A one-dimensional cluster A₂B₂ with contact forces

The real line holds two bosons A of mass 2 and two bosons B of mass 3. H = Σpᵢ²/2mᵢ + Σgᵢⱼδ(xᵢ − xⱼ) over six pairs (ħ = 1), where g(AA) = −2, g(AB) = −1 and g(BB) = −2. Is A₂B₂ stable, and where is the bottom E of its spectrum?

Decimal bounds, including those on the margin of stability, are rounded outwards (lower ones down, upper ones up). Percentages come from the printed bounds.

A pair of reduced mass μ has the cusp exp(−κ|x|), with κ = −μg: κ(AA) = 2 × 1 = 2, κ(AB) = 1 × 6/5 = 6/5 and κ(BB) = 2 × 3/2 = 3. So A₂ is bound at −½ × 2 × 2 = −2, AB is bound at −½ × 6/5 × 1 = −3/5 and B₂ is bound at −½ × 3 × 2 = −3.

Hall–Post: the internal kinetic energy is the sum of the pairs' relative ones with weights (mᵢ + mⱼ)/10, and each weight divides that pair's energy. That gives E ≥ −2/(2/5) − 4 × (3/5)/(1/2) − 3/(3/5) = −74/5 = −14.8000.

Barta: E is at least the least Hψ/ψ of any positive ψ. The product ψ of the six cusps cancels every δ, and decays in each gap at the rate a = Σκ of the pairs spanning it. With vᵢ = −∂ᵢ ln ψ/mᵢ, the four orderings up to reflection have
ordering | a | v | Hψ/ψ = −Σ½mv² | probability
AABB | 22/5, 24/5, 27/5 | −11/5, −1/5, −1/5, 9/5 | −121/25 − 1/25 − 3/50 − 243/50 = −49/5 | 0.4327
ABAB | 22/5, 37/5, 27/5 | −11/5, −1, 1, 9/5 | −121/25 − 3/2 − 1 − 243/50 = −61/5 | 0.2807
ABBA | 22/5, 37/5, 22/5 | −11/5, −1, 1, 11/5 | −121/25 − 3/2 − 3/2 − 121/25 = −317/25 | 0.1722
BAAB | 27/5, 37/5, 27/5 | −9/5, −1, 1, 9/5 | −243/50 − 1 − 1 − 243/50 = −293/25 | 0.1144
The least value, in ABBA, proves E ≥ −317/25 = −12.6800. The probabilities go as 1/Πa, halved for ABBA and BAAB with no separate mirror image, and averaging with their unrounded values gives E ≤ −94717/8465 ≤ −11.1892.

The v need not be a gradient. Squaring ∂ᵢ + mᵢvᵢ proves E ≥ −max Σ½mv² whenever the separation speeds of two neighbours, before and after their exchange, add up to at least −2g: 4 for AA, 2 for AB and 4 for BB. The optimum rounds to this, with v reversed and negated in mirror images.
ordering | v | Σ½mv²
AABB | −2.37, −0.37, −0.09, 1.91 | 11.2381
ABAB | −2.14, −0.9, 0.82, 1.79 | 11.27315
ABBA | −2.03, −1, 1, 2.03 | 11.2418
BAAB | −1.76, −1, 1, 1.76 | 11.2928
In AABB, for instance, AA has 2 × 2 = 4, AB has 0.28 + 1.72 = 2 with ABAB and BB has 2 × 2 = 4. Hence E ≥ −11.2928.

For an upper bound, let the rate in a gap depend freely on the two groups that it separates: a = 4.4 for A–AB₂, 5.5 for B–A₂B, 5.2 for A₂–B₂ and 7.3 for AB–AB.
ordering | probability | v | Σ½mv² | contacts Σga
AABB | 0.4094 | −2.2, −0.4, −0.1, 11/6 | 10.06 | −8.8 − 5.2 − 11 = −25
ABAB | 0.2916 | −2.2, −29/30, 0.9, 11/6 | 12.09 | −4.4 − 7.3 − 5.5 = −17.2
ABBA | 0.1823 | −2.2, −29/30, 29/30, 2.2 | 12.48 | −4.4 − 14.6 − 4.4 = −23.4
BAAB | 0.1167 | −11/6, −0.9, 0.9, 11/6 | 11.70 | −5.5 − 14.6 − 5.5 = −25.6
The unrounded entries give E ≤ −11.2184, and sums of 3, 8 and 24 such functions, with identical particles told apart and then symmetrized, give −11.2255, −11.2344 and −11.2374 (1.1 s).

Against E ≤ −11.2374, relative gaps are 32% for Hall–Post, 13% for Barta and 0.17% for the unrounded v, whose bound is −11.2560 (10 ms). Uncertified, the optimum's multipliers (and the trial state) give probability 0.382 (0.396) to AABB, 0.299 (0.293) to ABAB and 0.197 (0.190) to ABBA, the trial state's three likeliest orderings, while ⟨δ⟩ is 2.69 (2.68) for AA, 2.49 (2.49) for AB and 3.58 (3.57) for BB.

The same bound on the fragments gives thresholds of at least −5.1436 for A + AB₂, −5 for A₂ + B₂, at least −4.1055 for B + A₂B and −6/5 for AB + AB. So A₂B₂ is stable, by at least 6.0938, or about 54% of |E|.